Be³⁺ beside a point charge of −3 at a separation of 0.8, lowest π state: a lower bound from the local energy, built term by term

An electron moves around two fixed point charges on the z axis: A, of charge 4, at z = −0.4, and B, of charge −3, at z = 0.4. Its distances are a from A and b from B. E is the lowest level with angular momentum 1 about the z axis. In atomic units, without the constant Coulomb energy between A and B,
  H = −∇²/2 + V, with V = 3/b − 4/a.
A large variational calculation gives E ≈ −0.209412 (computed), and the continuum for this symmetry starts at 0. The task is to prove a lower bound without a basis set.

The configurations are |a − b| ≤ 0.8 ≤ a + b. Let c = (a² + b² − 0.64)/(2ab), the cosine of the angle between the directions to A and B. The lowest state is unique and has no nodes beyond those that its symmetry forces, so it is χ times a function of a and b, where χ = x + iy. As ∇²χ = 0, ∇²(χf) = χΔf, where Δf = ∇²f + 2∇χ·∇f/χ. Then
  |∇a|² = 1, |∇b|² = 1, ∇a·∇b = c, Δa = 4/a, Δb = 4/b.

The local energy of φ = χ exp(−S) is
  W = Hφ/φ = V + ΔS/2 − |∇S|²/2.
For any state ψ of this form, integration by parts gives ⟨ψ|H − W|ψ⟩ = ∫|∇ψ − ψ∇φ/φ|²/2 ≥ 0, so E ≥ inf W (Barta's inequality). Here S must be finite inside the region. It may have cusps, but no kink across a surface, which would add a delta function to W. W is concave in the coefficients of S, so optimizing them is a convex problem with one constraint for each configuration, and only a few constraints are active. Adding a multiple of f to S changes W at the rate Δf/2 − ∇S·∇f. It can raise the best bound by at most its coefficient times the sum of these rates, weighted by the active constraints' Lagrange multipliers. Limits are for ε → 0⁺. Where W diverges, the constraint is that its leading coefficient is not negative, and the rates are those of that coefficient. The rates use the printed coefficients. Multipliers and optimized values are only computed. The multipliers add up to 1, apart from those where W diverges, and negligible ones are left out. “Proved” means that W ≥ the bound, with its denominators cleared, was verified rigorously for all configurations by Bernstein subdivision. Proved bounds are rounded down, and the gaps and their percentages come from the bounds and E as printed.

Start with S = αa + βb, for which
  W = 2(α − 2)/a + (2β + 3)/b − α²/2 − β²/2 − αβc.
With β = −0.8 and α = 2.1, E ≥ −0.89 is proved, which leaves a gap of 0.68 to the computed E.
At the optimum, the active constraints are:
  (1) a = 1/ε + 0.8, b = 1/ε (far away, on the axis, on the side of B): W → −α²/2 − αβ − β²/2, multiplier 0.83
  (2) a = 0.215, b = 0.585 (between A and B, on the side of A): multiplier 0.17
Constraint (2) lies on a = 0.4 + 0.5ℓ, b = 0.4 − 0.5ℓ for some ℓ, where
  W = −(α − β)²/2 + 20(α − 2)/(4 + 5ℓ) + 10(2β + 3)/(4 − 5ℓ).

Each new term comes from a scan of simple ones, with constants sized from the variational wave function. Every candidate in turn is added, with all the coefficients roughly optimized, and one is picked by how much of the gap it closes, with a penalty for a long Δf. The other candidates shown are sampled afterwards, favouring those that gain, but leaving out any that beat it or nearly tie. Pairs of the candidates shown are tried too, though some may be skipped. A pair is kept only if it looks clearly better than those tried that include the term picked and have no tiny coefficient. The search also tries dropping a term that it added earlier, or changing any constant in it. These tries are reported only when they are adopted.

Round 1. About 55 candidates are tried for a term γf, including these:
  f = ln(1.8 + a − b), Δf = 4/(a(1.8 + a − b)) − 4/(b(1.8 + a − b)) + 2(c − 1)/(1.8 + a − b)².
  f = ln(a + b), Δf = 4/(a(a + b)) + 4/(b(a + b)) − 2(1 + c)/(a + b)².
  f = a/(a + b), Δf = 4/(a(a + b)) − 2(3 + c)/(a + b)² − 4a/(b(a + b)²) + 4a(1 + c)/(a + b)³.
  f = (a − b)²/(0.2 + (a − b)²), Δf = 2(16 − 365a² + 730ab − 365b² − 125a⁴ + 500a³b − 750a²b² + 500ab³ − 125b⁴)/(5ab(1 + 5a² − 10ab + 5b²)³).
  f = ln(2 + a + b), Δf = 4/(a(2 + a + b)) + 4/(b(2 + a + b)) − 2(1 + c)/(2 + a + b)².
With all the coefficients optimized again:
  f | rates at (1), (2) | weighted sum | best γ | bound
  ln(1.8 + a − b) | 0, −0.92 | −0.16 | −0.34 | −0.80
  ln(a + b) | 0, 16 | 2.7 | 0.48 | −0.23
  a/(a + b) | 0, 3.7 | 0.63 | 0.61 | −0.59
  (a − b)²/(0.2 + (a − b)²) | 0, −4.5 | −0.77 | −0.026 | −0.83
  ln(2 + a + b) | 0, 4.5 | 0.77 | 1.2 | −0.24
Keep ln(a + b), so that S = αa + βb + γ ln(a + b).
With γ = 0.47, β = −1.07 and α = 1.754, E ≥ −0.234 is proved, which leaves a gap of 0.025.
At the optimum, the active constraints are:
  (1) a = 1.5, b = 1.86 (on the side of A): multiplier 0.71
  (2) a = 1/ε + 0.8, b = 1/ε (far away, on the axis, on the side of B): W → −α²/2 − αβ − β²/2, multiplier 0.29

Round 2. About 55 candidates are tried for a term δf, including these:
  f = ln(1.1 − a + b), Δf = −4/(a(1.1 − a + b)) + 4/(b(1.1 − a + b)) + 2(c − 1)/(1.1 − a + b)².
  f = (a − b)², Δf = 20 − 8a/b − 8b/a − 4c.
  f = ln(5 + a²), Δf = 10/(5 + a²) − 4a²/(5 + a²)².
  f = a/(3 + b), Δf = 4/(a(3 + b)) − 4a/(b(3 + b)²) − 2c/(3 + b)² + 2a/(3 + b)³.
  f = b²/(10 + b), Δf = 10/(10 + b) − 8b/(10 + b)² + 2b²/(10 + b)³.
  f = ln(3.8 − a + b), Δf = −4/(a(3.8 − a + b)) + 4/(b(3.8 − a + b)) + 2(c − 1)/(3.8 − a + b)².
With all the coefficients optimized again:
  f | rates at (1), (2) | weighted sum | best δ | bound
  ln(1.1 − a + b) | −0.043, 0 | −0.031 | −0.28 | −0.2255
  (a − b)² | 0.18, 0 | 0.13 | 0.13 | −0.2184
  ln(5 + a²) | 0.17, 0 | 0.12 | 0.075 | −0.2290
  a/(3 + b) | 0.015, 0 | 0.011 | 0.82 | −0.2263
  b²/(10 + b) | 0.14, −0.68 | −0.098 | −0.13 | −0.2285
  ln(3.8 − a + b) | −0.0052, 0 | −0.0037 | −5.1 | −0.2163
Keep ln(3.8 − a + b), so that S = αa + βb + γ ln(a + b) + δ ln(3.8 − a + b).
With δ = −5.1, γ = 0.43, β = 0.095 and α = 0.563, E ≥ −0.2165 is proved, which leaves a gap of 0.0071.
At the optimum, the active constraints are:
  (1) a = 1.69, b = 1.87 (on the side of A): multiplier 0.53
  (2) a = 1/ε + 0.8, b = 1/ε (far away, on the axis, on the side of B): W → −α²/2 − αβ − β²/2, multiplier 0.29
  (3) a = 1.4, b = 2.2 (on the axis, on the side of A): multiplier 0.18
Constraint (3) lies on a = b − 0.8, where
  W = (46β + 10δ + 69)/(23b) + 5γ/(b(5b − 2)) + 25γ/((5b − 2)(5b − 4)) − 25γ/(2(5b − 2)²) + 10(23α − 5δ − 46)/(23(5b − 4)) − (α + β + 5γ/(5b − 2))²/2.

Round 3. About 50 candidates are tried for a term ηf, including these:
  f = ln(2 + a + b).
  f = a², Δf = 10. It makes ε²W → −2η² at a = 1/ε + 0.8, b = 1/ε, so η = 0.
  f = b²/(10 + b).
  f = ln(a² + b²), Δf = 20/(a² + b²) − 4a²/(a² + b²)² − 4b²/(a² + b²)² − 8abc/(a² + b²)².
  f = ln(5 + ab), Δf = 4a/(b(5 + ab)) + 4b/(a(5 + ab)) + 2c/(5 + ab) − a²/(5 + ab)² − b²/(5 + ab)² − 2abc/(5 + ab)².
  f = (a − b)².
  f = ln(5 + a²).
With all the coefficients optimized again:
  f | rates at (1), (2), (3) | weighted sum | best η | bound
  ln(2 + a + b) | 0.036, 0, 0.033 | 0.025 | 0.30 | −0.2113
  b²/(10 + b) | 0.16, −0.66, 0.059 | −0.096 | −0.070 | −0.2129
  ln(a² + b²) | 0.025, 0, −0.040 | 0.0061 | 0.052 | −0.2161
  ln(5 + ab) | 0.14, 0, 0.17 | 0.10 | 0.052 | −0.2129
  (a − b)² | 0.256, 0, −0.831 | −0.014 | −0.098 | −0.2151
  ln(5 + a²) | 0.11, 0, 0.28 | 0.11 | 0.049 | −0.2130
Keep ln(2 + a + b), so that S = αa + βb + γ ln(a + b) + δ ln(3.8 − a + b) + η ln(2 + a + b).
With η = 0.3, δ = −5.1, γ = 0.23, β = 0.086 and α = 0.5541, E ≥ −0.21137 is proved, which leaves a gap of 0.0020.
At the optimum, the active constraints are:
  (1) a = 3.28, b = 3.46 (on the side of A): multiplier 0.846
  (2) a = 1, b = 1.18 (on the side of A): multiplier 0.09
  (3) a = 0.7, b = 1.5 (on the axis, on the side of A): multiplier 0.06
  (4) a = 3, b = 3.8 (on the axis, on the side of A): multiplier 0.004

Round 4. About 45 candidates are tried for a term ζf, including these:
  f = ln(5 + a²).
  f = (a − b)².
  f = ln(1.1 − a + b).
  f = (a − b)⁵, Δf = 20(a − b)⁴/a − 20(a − b)⁴/b + 40(1 − c)(a − b)³.
  f = a². It makes ε²W → −2ζ² at a = 1/ε + 0.8, b = 1/ε, so ζ = 0.
  f = b²/(10 + b).
  f = a²/(1 + a), Δf = 10/(1 + a) − 8a/(1 + a)² + 2a²/(1 + a)³.
With all the coefficients optimized again:
  f | rates at (1), (2), (3), (4) | weighted sum | best ζ | bound
  ln(5 + a²) | −0.105, 0.359, 0.625, −0.0672 | −0.019 | −0.025 | −0.21116
  (a − b)² | 0.071, 0.69, −2.4, −0.22 | −0.023 | −0.095 | −0.21029
  ln(1.1 − a + b) | 0.022, 0.21, −0.80, −0.074 | −0.011 | −0.11 | −0.21066
  (a − b)⁵ | −0.0034, −0.033, 3.1, 0.29 | 0.18 | 0.0063 | −0.21078
  b²/(10 + b) | −0.025, 0.32, 0.15, −0.080 | 0.016 | no gain (meaning under about 1% of what is left to gain)
  a²/(1 + a) | −0.174, 0.682, 1.42, −0.0868 | −0.00097 | no gain
Keep (a − b)², so that S = αa + βb + γ ln(a + b) + δ ln(3.8 − a + b) + η ln(2 + a + b) + ζ(a − b)².
With ζ = −0.09, η = 0.3, δ = −8.5, γ = 0.226, β = 0.964 and α = −0.325, E ≥ −0.21034 is proved, which leaves a gap of 0.00093.

In all, S = −0.325a + 0.964b + 0.226 ln(a + b) − 8.5 ln(3.8 − a + b) + 0.3 ln(2 + a + b) − 0.09(a − b)²
gives E ≥ −0.21034. The gap is 0.14% of the first one, and 0.44% of the binding energy. Optimized, all the terms give −0.21029, and leaving out one that was added earlier would give:
  without ln(a + b): −0.2243
  without ln(3.8 − a + b): −0.2133
  without ln(2 + a + b): −0.2152